Kerr modes with pair creation on a tetrahedron

The a are boson annihilation operators, with no limit on the numbers n = a†a. Enclose the lowest eigenvalue E₀ of
  (a) H = 6a₁†a₁ + 6a₂†a₂ + 6a₃†a₃ + 6a₄†a₄ + a₁†²a₁² + a₂†²a₂² + a₃†²a₃² + a₄†²a₄² − (6a₁a₂ + 6a₁a₃ + 6a₁a₄ + 8a₁² + 6a₂a₃ + 6a₂a₄ + 8a₂² + 6a₃a₄ + 8a₃² + 8a₄² + h.c.)
  (b) H = −2a₁†a₁ − 2a₂†a₂ − 2a₃†a₃ − 2a₄†a₄ + a₁†²a₁² + a₂†²a₂² + a₃†²a₃² + a₄†²a₄² − (3a₁a₂ + 3a₁a₃ + 3a₁a₄ + 6a₁² + 3a₂a₃ + 3a₂a₄ + 6a₂² + 3a₃a₄ + 6a₃² + 6a₄² + h.c.)
  (c) H = −8a₄†a₄ + a₁†²a₁² + a₂†²a₂² + a₃†²a₃² + a₄†²a₄² − (2a₁a₂ + 2a₁a₃ + 2a₁a₄ + 8a₁² + 2a₂a₃ + 2a₂a₄ + 8a₂² + 2a₃a₄ + 8a₃² + 8a₄² + h.c.)

Bounds are rounded outwards (lower ones down, upper ones up). Percentages come from the rounded numbers as printed.

(a) With |A|² = A†A, put each term that changes the n's into a square:
  6|a₁ − a₂†|² = 6 + 6a₁†a₁ + 6a₂†a₂ − (6a₁a₂ + h.c.)
  6|a₁ − a₃†|² = 6 + 6a₁†a₁ + 6a₃†a₃ − (6a₁a₃ + h.c.)
  6|a₁ − a₄†|² = 6 + 6a₁†a₁ + 6a₄†a₄ − (6a₁a₄ + h.c.)
  6|a₂ − a₃†|² = 6 + 6a₂†a₂ + 6a₃†a₃ − (6a₂a₃ + h.c.)
  6|a₂ − a₄†|² = 6 + 6a₂†a₂ + 6a₄†a₄ − (6a₂a₄ + h.c.)
  6|a₃ − a₄†|² = 6 + 6a₃†a₃ + 6a₄†a₄ − (6a₃a₄ + h.c.)
  (2/3)|−12 + a₁²|² = 96 + (2/3)a₁†²a₁² − (8a₁² + h.c.)
  (2/3)|−12 + a₂²|² = 96 + (2/3)a₂†²a₂² − (8a₂² + h.c.)
  (2/3)|−12 + a₃²|² = 96 + (2/3)a₃†²a₃² − (8a₃² + h.c.)
  (2/3)|−12 + a₄²|² = 96 + (2/3)a₄†²a₄² − (8a₄² + h.c.)
Since a†²a² = n(n − 1), what is left is −420 and a function of each whole number n:
  (1/3)n₁(n₁ − 1) − 12n₁ ≥ −114, at n₁ = 18
  (1/3)n₂(n₂ − 1) − 12n₂ ≥ −114, at n₂ = 18
  (1/3)n₃(n₃ − 1) − 12n₃ ≥ −114, at n₃ = 18
  (1/3)n₄(n₄ − 1) − 12n₄ ≥ −114, at n₄ = 18
The squares are nonnegative, so adding all this gives E₀ ≥ −876.

For an upper bound, take coherent states with α = (3.8, 3.8, 3.8, 3.8), which replace each a and a† by its α. Then ⟨H⟩ = 6·14.44 + 6·14.44 + 6·14.44 + 6·14.44 + 208.5136 + 208.5136 + 208.5136 + 208.5136 − 12·14.44 − 12·14.44 − 12·14.44 − 16·14.44 − 12·14.44 − 12·14.44 − 16·14.44 − 12·14.44 − 16·14.44 − 16·14.44 = −783.2256.

Hence −876 ≤ E₀ ≤ −783.2256, a gap of 12% of the trial energy's depth below the vacuum (at 0).

(b) Take
  3|a₁ − a₂†|² = 3 + 3a₁†a₁ + 3a₂†a₂ − (3a₁a₂ + h.c.)
  3|a₁ − a₃†|² = 3 + 3a₁†a₁ + 3a₃†a₃ − (3a₁a₃ + h.c.)
  3|a₁ − a₄†|² = 3 + 3a₁†a₁ + 3a₄†a₄ − (3a₁a₄ + h.c.)
  3|a₂ − a₃†|² = 3 + 3a₂†a₂ + 3a₃†a₃ − (3a₂a₃ + h.c.)
  3|a₂ − a₄†|² = 3 + 3a₂†a₂ + 3a₄†a₄ − (3a₂a₄ + h.c.)
  3|a₃ − a₄†|² = 3 + 3a₃†a₃ + 3a₄†a₄ − (3a₃a₄ + h.c.)
  (6/11)|−11 + a₁²|² = 66 + (6/11)a₁†²a₁² − (6a₁² + h.c.)
  (6/11)|−11 + a₂²|² = 66 + (6/11)a₂†²a₂² − (6a₂² + h.c.)
  (6/11)|−11 + a₃²|² = 66 + (6/11)a₃†²a₃² − (6a₃² + h.c.)
  (6/11)|−11 + a₄²|² = 66 + (6/11)a₄†²a₄² − (6a₄² + h.c.)
What is left is −282 and
  (5/11)n₁(n₁ − 1) − 11n₁ ≥ −793/11, at n₁ = 13
  (5/11)n₂(n₂ − 1) − 11n₂ ≥ −793/11, at n₂ = 13
  (5/11)n₃(n₃ − 1) − 11n₃ ≥ −793/11, at n₃ = 13
  (5/11)n₄(n₄ − 1) − 11n₄ ≥ −793/11, at n₄ = 13
So E₀ ≥ −6274/11 ≥ −570.3637.

For an upper bound, take coherent states with α = (3.5, 3.5, 3.5, 3.5). Then ⟨H⟩ = −2·12.25 − 2·12.25 − 2·12.25 − 2·12.25 + 150.0625 + 150.0625 + 150.0625 + 150.0625 − 6·12.25 − 6·12.25 − 6·12.25 − 12·12.25 − 6·12.25 − 6·12.25 − 12·12.25 − 6·12.25 − 12·12.25 − 12·12.25 = −526.75.

Hence −570.3637 ≤ E₀ ≤ −526.75, a gap of 8.3% of the trial energy's depth below the vacuum (at 0).

(c) Take
  2|a₁ − a₂†|² = 2 + 2a₁†a₁ + 2a₂†a₂ − (2a₁a₂ + h.c.)
  2|a₁ − a₃†|² = 2 + 2a₁†a₁ + 2a₃†a₃ − (2a₁a₃ + h.c.)
  (1/6)|4a₁ − 3a₄†|² = 3/2 + (8/3)a₁†a₁ + (3/2)a₄†a₄ − (2a₁a₄ + h.c.)
  2|a₂ − a₃†|² = 2 + 2a₂†a₂ + 2a₃†a₃ − (2a₂a₃ + h.c.)
  (1/6)|4a₂ − 3a₄†|² = 3/2 + (8/3)a₂†a₂ + (3/2)a₄†a₄ − (2a₂a₄ + h.c.)
  (1/6)|4a₃ − 3a₄†|² = 3/2 + (8/3)a₃†a₃ + (3/2)a₄†a₄ − (2a₃a₄ + h.c.)
  (8/11)|−11 + a₁²|² = 88 + (8/11)a₁†²a₁² − (8a₁² + h.c.)
  (8/11)|−11 + a₂²|² = 88 + (8/11)a₂†²a₂² − (8a₂² + h.c.)
  (8/11)|−11 + a₃²|² = 88 + (8/11)a₃†²a₃² − (8a₃² + h.c.)
  (2/3)|−12 + a₄²|² = 96 + (2/3)a₄†²a₄² − (8a₄² + h.c.)
What is left is −741/2 and
  (3/11)n₁(n₁ − 1) − (20/3)n₁ ≥ −1456/33, at n₁ = 13
  (3/11)n₂(n₂ − 1) − (20/3)n₂ ≥ −1456/33, at n₂ = 13
  (3/11)n₃(n₃ − 1) − (20/3)n₃ ≥ −1456/33, at n₃ = 13
  (1/3)n₄(n₄ − 1) − (25/2)n₄ ≥ −247/2, at n₄ = 19
So E₀ ≥ −6890/11 ≥ −626.3637.

For an upper bound, take coherent states with α = (3.5, 3.5, 3.5, 4). Then ⟨H⟩ = −8·16 + 150.0625 + 150.0625 + 150.0625 + 256 − 4·12.25 − 4·12.25 − 4·14 − 16·12.25 − 4·12.25 − 4·14 − 16·12.25 − 4·14 − 16·12.25 − 16·16 = −580.8125.

Hence −626.3637 ≤ E₀ ≤ −580.8125, a gap of 7.8% of the trial energy's depth below the vacuum (at 0).